Casimir bounds for Mn₁₄ as a tetrakis hexahedron

Sites 1, 2, 3, 5, 6, 7, 9, 10, 12 are Mn³⁺ (s = 2); sites 4, 8, 11, 13, 14 are Mn²⁺ (s = 5/2). H = Σ J Sᵢ·Sⱼ over 36 bonds (model values, cm⁻¹):
J = 6 on 1–2, 1–6, 2–3, 2–7, 2–12, 3–10, 5–6, 5–10, 6–7, 6–9, 8–14, 9–10, 10–12, 11–14, 13–14
J = 4 on 1–4, 1–7, 3–4, 3–12, 4–5, 5–9
J = −2 on 2–4, 2–13, 4–6, 4–10, 6–8, 7–8, 7–13, 7–14, 8–9, 9–11, 9–14, 10–11, 11–12, 12–13, 12–14
Bound E₀, the lowest of its 1.5×10¹⁰ energies, by splitting H into solvable pieces.

Bounds, including those in the coupled state's steps, are rounded outwards (lower ones down, upper ones up). Gaps, the slack and its shares come from the printed numbers.

If H is a sum of pieces, E₀ is at least the sum of their lowest eigenvalues. S(A) sums the spins on the sites A, so S(A)² = Σ s(s+1) + 2Σ Sᵢ·Sⱼ. Two such spins of sizes a and b, coupled to c (written a ⊗ b → c), have S(A)·S(B) = [c(c+1) − a(a+1) − b(b+1)]/2. Images are under the 6 symmetries generated by (2 6)(3 5)(8 13)(9 12) and (1 5)(2 10)(7 9)(11 13).

Minimizing each bond, E₀ ≥ −12×6×2×(2 + 1) − 3×4×2×(5/2 + 1) − 3×4×2×(2 + 1) − 15×2×2×(5/2) − 3×6×(5/2)×(5/2 + 1) = −895.5. That would need S₁·S(2,4,6,7) = −3×6 − 7 = −25, below its minimum −19.

A star is a site with some of its neighbours. A linear program shares the couplings among stars:
  2 S₁·S(2,4,6,7) ≥ −2×2×(17/2 + 1) = −38; likewise S₃·S(2,4,10,12) and S₅·S(4,6,9,10)
  4 S₂·S(1,3,7,12) ≥ −4×2×(8 + 1) = −72; likewise S₆·S(1,5,7,9) and S₁₀·S(3,5,9,12)
  2 S₄·S(1,3,5) ≥ −2×(5/2)×(6 + 1) = −35
  2 S₇·S(1,2,6) ≥ −2×2×(6 + 1) = −28; likewise S₉·S(5,6,10) and S₁₂·S(2,3,10)
  6 S₁₄·S(8,11,13) ≥ −6×(5/2)×(15/2 + 1) = −127.5
  −2 S₂·S₄ ≥ −2×2×(5/2) = −10; likewise S₄·S₆ and S₄·S₁₀
  −2 S₂·S₁₃ ≥ −2×2×(5/2) = −10; likewise S₆·S₈ and S₁₀·S₁₁
  −2 S₇·S₈ ≥ −2×2×(5/2) = −10; likewise S₇·S₁₃, S₈·S₉, S₉·S₁₁, S₁₁·S₁₂ and S₁₂·S₁₃
  −2 S₇·S₁₄ ≥ −2×2×(5/2) = −10; likewise S₉·S₁₄ and S₁₂·S₁₄
Pairs in several pieces get their full J: 4 + 2 = 6 on 1–2, 2–7; 2×2 = 4 on 1–4, 1–7 (and pairs equivalent by symmetry). So E₀ ≥ −3×38 − 3×72 − 35 − 3×28 − 127.5 − 3×10 − 3×10 − 6×10 − 3×10 = −726.5. No weights do better: ⟨Sᵢ·Sⱼ⟩ = −103/24 on 1–2; −35/6 on 1–4; −55/12 on 1–7; 5 on 2–4, 2–13, 7–8, 7–14; −113/24 on 2–7; −85/12 on 8–14 (and images) obeys all such inequalities at this energy. But it makes S(1,2,7)² = 18 + 2×(−103/24 − 55/12 − 113/24) = −55/6, below its minimum 0.

Adding triangles:
  4 S₂·S(1,3,7,12) ≥ −4×2×(8 + 1) = −72; likewise S₆·S(1,5,7,9) and S₁₀·S(3,5,9,12)
  4 S₄·S(1,3,5) ≥ −4×(5/2)×(6 + 1) = −70
  6 S₁₄·S(8,11,13) ≥ −6×(5/2)×(15/2 + 1) = −127.5
  S(1,2,7)² ≥ 0; likewise S(1,6,7)², S(2,3,12)², S(3,10,12)², S(5,6,9)² and S(5,9,10)²
  −2 S₂·S₄ ≥ −2×2×(5/2) = −10; likewise S₄·S₆ and S₄·S₁₀
  −2 S₂·S₁₃ ≥ −2×2×(5/2) = −10; likewise S₆·S₈ and S₁₀·S₁₁
  −2 S₇·S₈ ≥ −2×2×(5/2) = −10; likewise S₇·S₁₃, S₈·S₉, S₉·S₁₁, S₁₁·S₁₂ and S₁₂·S₁₃
  −2 S₇·S₁₄ ≥ −2×2×(5/2) = −10; likewise S₉·S₁₄ and S₁₂·S₁₄
Pairs in several pieces get their full J: 4 + 2 = 6 on 1–2, 2–7; 2×2 = 4 on 1–7 (and pairs equivalent by symmetry). Subtract the squares' s(s+1) terms, 18×6 = 108. So E₀ ≥ −3×72 − 70 − 127.5 − 3×10 − 3×10 − 6×10 − 3×10 − 108 = −671.5. Bicliques such as S(2,6)·S(1,4,7) gain nothing.

S(A)², S(B)² and S(A)·S(B) commute, so mixed pieces are solvable too, bonded or not:
  4 S₁·S(2,4,6,7) + 0.75 S(2,4,6,7)² is least at 2 ⊗ 9/2 → 5/2: 4×(−11) + 0.75×24.75 = −25.4375 [3 images]
  2 S₂·S(1,3,7,12) ≥ −2×2×(8 + 1) = −36; likewise S₆·S(1,5,7,9) and S₁₀·S(3,5,9,12)
  −1.5 S₄·S(2,6,7) + 0.625 S(2,6,7)² is least at 5/2 ⊗ 3 → 11/2: −1.5×7.5 + 0.625×12 = −3.75 [3 images]
  4 S₁₄·S(8,11,13) ≥ −4×(5/2)×(15/2 + 1) = −85
  −0.5 S(2,4,6)² ≥ −0.5×(13/2)×(15/2) = −24.375; likewise S(2,4,10)² and S(4,6,10)²
  −S₇·S(8,14) + 0.5 S(8,14)² is least at 2 ⊗ 2 → 4: −4 + 0.5×6 = −1 [6 images]
  −S₈·S(6,7) + 0.625 S(6,7)² is least at 5/2 ⊗ 2 → 9/2: −5 + 0.625×6 = −1.25 [6 images]
  −1.75 S₂·S₆ ≥ −1.75×2×2 = −7; likewise S₂·S₁₀ and S₆·S₁₀
Pairs in several pieces get their full J: 4 + 2 = 6 on 1–2; 2×1.5 − 2×1 − 2×1.5 = −2 on 2–4; 1.5 + 1.25 − 1 − 1.75 = 0 on 2–6; 2 + 1.5 + 2×1.25 = 6 on 2–7; −2×1 = −2 on 2–13, 7–8, 7–14; 1.5 − 1.5 = 0 on 4–7; 4 + 2×1 = 6 on 8–14 (and pairs equivalent by symmetry). Subtract the squares' s(s+1) terms, 16.875×6 + 6.75×8.75 = 160.3125. So E₀ ≥ −3×25.4375 − 3×36 − 3×3.75 − 85 − 3×24.375 − 6×1 − 6×1.25 − 3×7 − 160.3125 = −548.5.

Any state's mean energy bounds E₀ from above. A collinear state with 2, 4, 6, 8, 10, 11, 13 down frustrates 1–7, 3–12, 5–9, 7–8, 7–13, 8–9, 9–11, 11–12, 12–13 and gives −3×37.5 − 12×24 − 3×20 − 9×10 + 6×10 + 3×16 = −442.5. In a coupled state Sᵢ acts as gᵢS(A) (projection theorem), with g = 1 at first. Joining A to B adds the energy K times the product S(A)·S(B), where K = Σ J gᵢgⱼ over the bonds between them:
  Align S(2,6) to 4: g = 1/2.
  Align S(3,5,9,12) to 8: g = 1/4, inner bonds 2×4×4 = 32.
  Align S(8,11,13) to 15/2: g = 1/3.
  S(3,5,9,12) with S₁₀, 8 ⊗ 2 → 6: product (42 − 72 − 6)/2 = −18, K = 4×6×(1/4) = 6, energy −108; g scales by (72 − 18)/42 = 9/7 and −2/7.
  S₁ with S(3,5,9,10,12), 2 ⊗ 6 → 8: product (72 − 6 − 42)/2 = 12, K = 0, energy 0; g scales by (6 + 12)/72 = 1/4 and 3/4.
  S(1,3,5,9,10,12) with S₄, 8 ⊗ 5/2 → 11/2: product (35.75 − 72 − 8.75)/2 = −22.5, K = 4×(1/4) + 2×4×(27/112) − 2×(−3/14) = 47/14, energy −2115/28; g scales by (72 − 22.5)/35.75 = 18/13 and −5/13.
  S(1,3,4,5,9,10,12) with S₇, 11/2 ⊗ 2 → 15/2: product (63.75 − 35.75 − 6)/2 = 11, K = 4×(9/26) = 18/13, energy 198/13; g scales by (35.75 + 11)/63.75 = 11/15 and 4/15.
  S(1,3,4,5,7,9,10,12) with S(2,6), 15/2 ⊗ 4 → 7/2: product (15.75 − 63.75 − 20)/2 = −34, K = 2×6×(33/130)×(1/2) + 4×6×(891/3640)×(1/2) − 2×2×(−11/39)×(1/2) + 2×6×(4/15)×(1/2) = 3617/546, energy < −225.234; g scales by (63.75 − 34)/15.75 = 17/9 and −8/9.
  S(8,11,13) with S₁₄, 15/2 ⊗ 5/2 → 5: product (30 − 63.75 − 8.75)/2 = −21.25, K = 3×6×(1/3) = 6, energy −127.5; g scales by (63.75 − 21.25)/30 = 17/12 and −5/12.
  S(1…7,9,10,12) with S(8,11,13,14), 7/2 ⊗ 5 → 17/2: product (80.75 − 15.75 − 30)/2 = 17.5, K < −0.28012, energy < −4.902.
So E₀ ≤ 32 − 108 − 2115/28 + 198/13 − 225.234 − 127.5 − 4.902 < −493.94, with S = 17/2.

method | certified E₀ | relative gap to −506.42
36 bonds | ≥ −895.50 | 77%
+ 522 stars | ≥ −726.50 | 43%
+ 24 triangles | ≥ −671.50 | 33%
+ 54 bicliques | ≥ −671.50 | 33%
28 pieces as above | ≥ −548.50 | 8.3%
best mixed pieces found on pairs, ≤ 6 connected sites, stars or bicliques (0.4 s) | ≥ −536.01 | 5.8%
SDP, ⟨O†O⟩ ≥ 0 for O linear in the spins (25 moments, <0.1 s) | ≥ −662.06 | 31%
SDP, O quadratic (836 moments, 0.8 s) | ≥ −508.73 | 0.46%
collinear | ≤ −442.50 | 13%
coupled | ≤ −493.94 | 2.5%
matrix-product state (80 multiplets kept, S = 17/2, 5 s) | ≤ −506.42 | 0

Uncertified ⟨Sᵢ·Sⱼ⟩, averaged over images, in the matrix-product state (coupled state in brackets): −4.46 (−4.33) on 1–2, −5.71 (−5.49) on 1–4, 3.68 (3.94) on 1–7, 4.81 (4.80) on 2–4, −4.24 (−4.40) on 2–7, −1.77 (−3.58) on 2–13, 3.10 (3.93) on 7–8, −1.88 (−3.47) on 7–14, −6.94 (−7.08) on 8–14. The last split's slack, −506.42 + 548.5 = 42.08, divides among its pieces by how far their means in that state (from unrounded correlations) exceed their minima:
piece | mean | minimum | share with images
−S₈·S(6,7) + 0.625 S(6,7)² | 0.87 | −1.25 | 30%
−S₇·S(8,14) + 0.5 S(8,14)² | 0.6 | −1 | 23%
4 S₁·S(2,4,6,7) + 0.75 S(2,4,6,7)² | −23.0 | −25.4375 | 17%
−1.5 S₄·S(2,6,7) + 0.625 S(2,6,7)² | −2.3 | −3.75 | 10%
2 S₂·S(1,3,7,12) | −34.8 | −36 | 9%
−0.5 S(2,4,6)² | −23.80 | −24.375 | 4%
4 S₁₄·S(8,11,13) | −83.3 | −85 | 4%
−1.75 S₂·S₆ | −6.66 | −7 | 2%
Rounding makes the shares total 99%.